Is the ground state in a magnetic field rotationally symmetric?

(a) A particle in the plane has H = −∇² − BL + B²r²/4 + v, with L its angular momentum, B = 1 and v = r² + 2/r⁴. Let E(m) be its lowest energy with L = m. Without a field the ground state has m = 0. Prove or refute that it still has.
(b) As in (a), with B = 6.
(c) As in (a), with B = 10.

Bounds are rounded outwards (lower ones down, upper ones up). Differences and percentages come from the rounded numbers as printed.

(a) For ψ = rᵐe^(imθ)f(r) with m ≥ 0, f is a radial function in 2m + 2 dimensions with V = v + B²r²/4 − mB, and E(−m) = E(m) + 2mB.

For m = 1, V = 5r²/4 − 1 + 2/r⁴. Take f = φ = r⁴ e^(−15r/4), so that f′/φ = 4/r − 15/4. Averaging over the normalized φ², ⟨rⁿ⁺¹⟩/⟨rⁿ⟩ = 2(n + 12)/15, so ⟨1/r⁴⟩ = 1125/2816, ⟨1/r²⟩ = 45/88, ⟨1/r⟩ = 15/22 and ⟨r²⟩ = 208/75. Then
  kinetic = ⟨225/16 − 30/r + 16/r²⟩ = 225/16 − 225/11 + 90/11 = 315/176
  potential = ⟨5r²/4 − 1 + 2/r⁴⟩ = 52/15 − 1 + 1125/1408 = 68971/21120
and E(1) ≤ 315/176 + 68971/21120 < 5.056.

For m = 0, V = 5r²/4 + 2/r⁴. For real W(r), integrating ‖ψ′ + Wψ‖² by parts gives H = A†A + U, with A = d/dr + W and U = V + div W − W², where div W = W′ + W/r (it is enough to treat ψ that vanish near r = 0). As A†A ≥ 0, E(0) ≥ inf U, and a number lies under U if the difference can be written with no negative term. With W = b + a/r, U = 5r²/4 − b² + (b − 2ab)/r − a²/r² + 2/r⁴, and inf U is largest near a = −4.38 and b = 3.34. For W = 7/2 − 9/(2r),
  div W = 7/(2r) and W² = 49/4 − 63/(2r) + 81/(4r²)
  U = 5r²/4 − 49/4 + 35/r − 81/(4r²) + 2/r⁴
  r⁴(U − 41/8) = 5r⁶/4 − 139r⁴/8 + 35r³ − 81r²/4 + 2 = (r − 2/3)²[r(r − 7/4)²(5r/4 + 145/24) + (103/64)(r − 5/3)² + 611r/3456 + 73/5184] + 5r/81 + 5/729 ≥ 0
so E(0) ≥ 41/8 = 5.125.

So the claim is false. Uncertified, the levels for m = 0 to 3 are 5.5084, 5.0361, 5.4249 and 6.2963. The proved E(0) − E(1) ≥ 5.125 − 5.056 = 0.069 is 15% of the numerical difference.

(b) For m = 5, V = 10r² − 30 + 2/r⁴. Take f = φ = e^(−3r²/2), so that f′/φ = −3r. Averaging over the normalized φ², ⟨rⁿ⁺²⟩/⟨rⁿ⟩ = (n + 12)/6, so ⟨1/r⁴⟩ = 9/20 and ⟨r²⟩ = 2. Then
  kinetic = ⟨9r²⟩ = 18
  potential = ⟨10r² − 30 + 2/r⁴⟩ = 20 − 30 + 9/10 = −91/10
and E(5) ≤ 18 − 91/10 = 89/10 = 8.9.

For m = 0, V = 10r² + 2/r⁴. With W = ar, U = (10 − a²)r² + 2a + 2/r⁴, and inf U is largest near a = 1.28. For W = r,
  div W = 2 and W² = r²
  U = 9r² + 2 + 2/r⁴
  r⁴(U − 12) = 9r⁶ − 10r⁴ + 2 = 9r²(r² − 2/3)² + 2(r² − 1)² ≥ 0
so E(0) ≥ 12.

So the claim is false. Uncertified, the levels for m = 0 to 5 are 18.817, 13.951, 11.098, 9.662, 9.053 and 8.874. The proved E(0) − E(5) ≥ 12 − 8.9 = 3.1 is 31% of the numerical difference.

(c) For m = 5, V = 26r² − 50 + 2/r⁴. Take f = φ = e^(−5r²/2), so that f′/φ = −5r. Averaging over the normalized φ², ⟨rⁿ⁺²⟩/⟨rⁿ⟩ = (n + 12)/10, so ⟨1/r⁴⟩ = 5/4 and ⟨r²⟩ = 6/5. Then
  kinetic = ⟨25r²⟩ = 30
  potential = ⟨26r² − 50 + 2/r⁴⟩ = 156/5 − 50 + 5/2 = −163/10
and E(5) ≤ 30 − 163/10 = 137/10 = 13.7.

For m = 0, V = 26r² + 2/r⁴. With W = ar, U = (26 − a²)r² + 2a + 2/r⁴, and inf U is largest near a = 1.79. For W = 2r,
  div W = 4 and W² = 4r²
  U = 22r² + 4 + 2/r⁴
  r⁴(U − 22) = 22r⁶ − 18r⁴ + 2 = 22r²(r² − 1/2)² + 4(r² − 11/16)² + 7/64 ≥ 0
so E(0) ≥ 22.

So the claim is false. Uncertified, the levels for m = 0 to 5 are 33.416, 25.017, 19.537, 16.280, 14.471 and 13.506. The proved E(0) − E(5) ≥ 22 − 13.7 = 8.3 is 42% of the numerical difference.